14 s and d bosons between the U(5), O(6) and SU(3) limits: the lowest L = 0 level

In the interacting boson model of a nucleus, 14 bosons occupy one s and five d states. With n_d the number of d bosons, d̃_m = (−1)^m d_(−m) and T_k = [d† × d̃] coupled to rank k,
H = 70 n_d − Q·Q, Q = d†s + s†d̃ − 0.4 (√7/2) T₂,
in units of the quadrupole strength. Bound E, the lowest energy with angular momentum L = 0.

After allowing for any numerical error, bounds are rounded outwards (lower ones down, upper ones up), and gaps come from the printed numbers. In the pair matrices, diagonal elements are rounded down, and the others away from zero.

Q = 0.6 Q′ + 0.4 Q″ mixes generators of O(6) and SU(3), so Q·Q = 0.6 Q′·Q′ + 0.4 Q″·Q″ − 0.42 T₂·T₂. In the labels σ of O(6) and τ of O(5), Q′·Q′ = σ(σ + 4) − τ(τ + 3), while Q″·Q″ = C/2 − 3L(L + 1)/8 with the SU(3) Casimir C = λ² + μ² + λμ + 3λ + 3μ, and T₂·T₂ = [4n_d(n_d + 5) − 4τ(τ + 3) + L(L + 1)]/14. So at L = 0, H = f − 0.6 σ(σ + 4) − 0.2 C, with f = 70.6 n_d + 0.12 n_d² + 0.48 τ(τ + 3), and E is at least the sum of the parts' minima. This L allows τ = 0, 3, 6, 9, 12 with n_d = τ, τ + 2, …, and f is least at n_d = 0, τ = 0. With σ ≤ 14 and C ≤ 28·31 (at λ = 28, μ = 0), E ≥ 0 − 151.2 − 173.6 ≥ −324.80. The first two parts both conserve τ, and together are tridiagonal in n_d, since σ(σ + 4) = 14·18 − P†P with P = d̃·d̃ − s². At τ = 0 the diagonal is (−42, 75.68, 203.92, 342.72, 492.08, 652, 822.48, 1003.52) and the off-diagonal −0.6·(√1820, √3696, √4860, √4928, √3900, √2160, √476), with no eigenvalue below −47.56. Next, τ = 3 has none below 129.87, τ = 6 none below 331.70 and τ = 9 none below 555.77, nor does the remaining τ. So E ≥ −47.56 − 173.6 ≥ −221.16.

H is also a sum over 91 pairs, once one-body terms are shared among 13 partners. On the pair states (s², d²) of spin 0, (sd, d²) of spin 2 and d² of spin 4, the pair Hamiltonian, rounded so that its lowest eigenvalues can only fall, is [−0.7693, −4.4722; −4.4722, 10.0123], [2.9015, 1.4967; 1.4967, 10.6923] and 10.4123, with lowest eigenvalues ≥ −2.3829, 2.6238 and 10.4123. So E ≥ 91·(−2.3829) ≥ −216.85. Fixing ⟨L·L⟩ = 0 gives −139.04. That optimum is no state, since its unrounded moments give ⟨|d†s − s†d̃|²⟩ ≈ −63 and ⟨T₃·T₃⟩ ≈ −5.1.

Squares of one-body operators can't be negative, so they can be subtracted from H first, as can any multiple of L·L, which vanishes in this sector. The best choice, rounded, is O₁†·O₁ + 3.5198 T₃·T₃ + 1.04506 L·L, with O₁ = −0.415 d†s + 1.5898 s†d̃ + 0.4102 (√7/2) T₂. The pair matrices become [−0.9018, −1.5216; −1.5216, 29.6626], [−0.9429, 0.5952; 0.5952, 9.3002] and −0.9774, with lowest eigenvalues ≥ −0.9774, −0.9774 and −0.9774. So E ≥ 91·(−0.9774) ≥ −88.95. Unrounded, the bound is −88.94. Reoptimized, it falls to −111.77 without the squares of rank 2 and −88.97 without T₃·T₃, while any other one kind can be left out to these digits.

The lowest L = 0 states of the three symmetry limits, and diagonalization (588 states), give upper bounds. The relaxations' moments are uncertified.
source | bound on E | ⟨n_d⟩ | ⟨n_d²⟩ | ⟨Q·Q⟩
U(5) vibrator | ≤ −69.99 | 0 | 0 | 70.00
O(6) γ-soft rotor | ≤ 166.99 | 6.07 | 40.73 | 257.69
SU(3) rotor | ≤ 342.19 | 8.99 | 84.12 | 286.95
diagonalization | ≤ −88.46 | 0.37 | 0.87 | 114.52
with squares (40 ms) | ≥ −88.94 | 0.40 | 0.92 | 117.09
pairs and L·L (30 ms) | ≥ −139.04 | 0.85 | 11.88 | 198.42
So −88.94 ≤ E ≤ −88.46, with the lower bound from the unrounded squares, which aren't printed. Relative to the quadrupole energy 114.52, the gaps are 206% for the separate Casimirs, 116% for the tridiagonal bound, 44% for pairs with ⟨L·L⟩ fixed and 0.42% with squares.

Two lower bounds and the upper bound, for even L up to 8:
L | tridiagonal | with squares | E ≤
0 | −221.16 | −88.94 | −88.46
2 | −163.84 | −81.67 | −43.80
4 | −102.13 | −64.54 | 5.98
6 | −36.17 | −37.54 | 60.80
8 | 33.93 | −0.67 | 120.47
E(2) − E(0) lies between 6.79 and 45.14, and the ratio [E(4) − E(0)]/[E(2) − E(0)] between 0.53 and 13.91.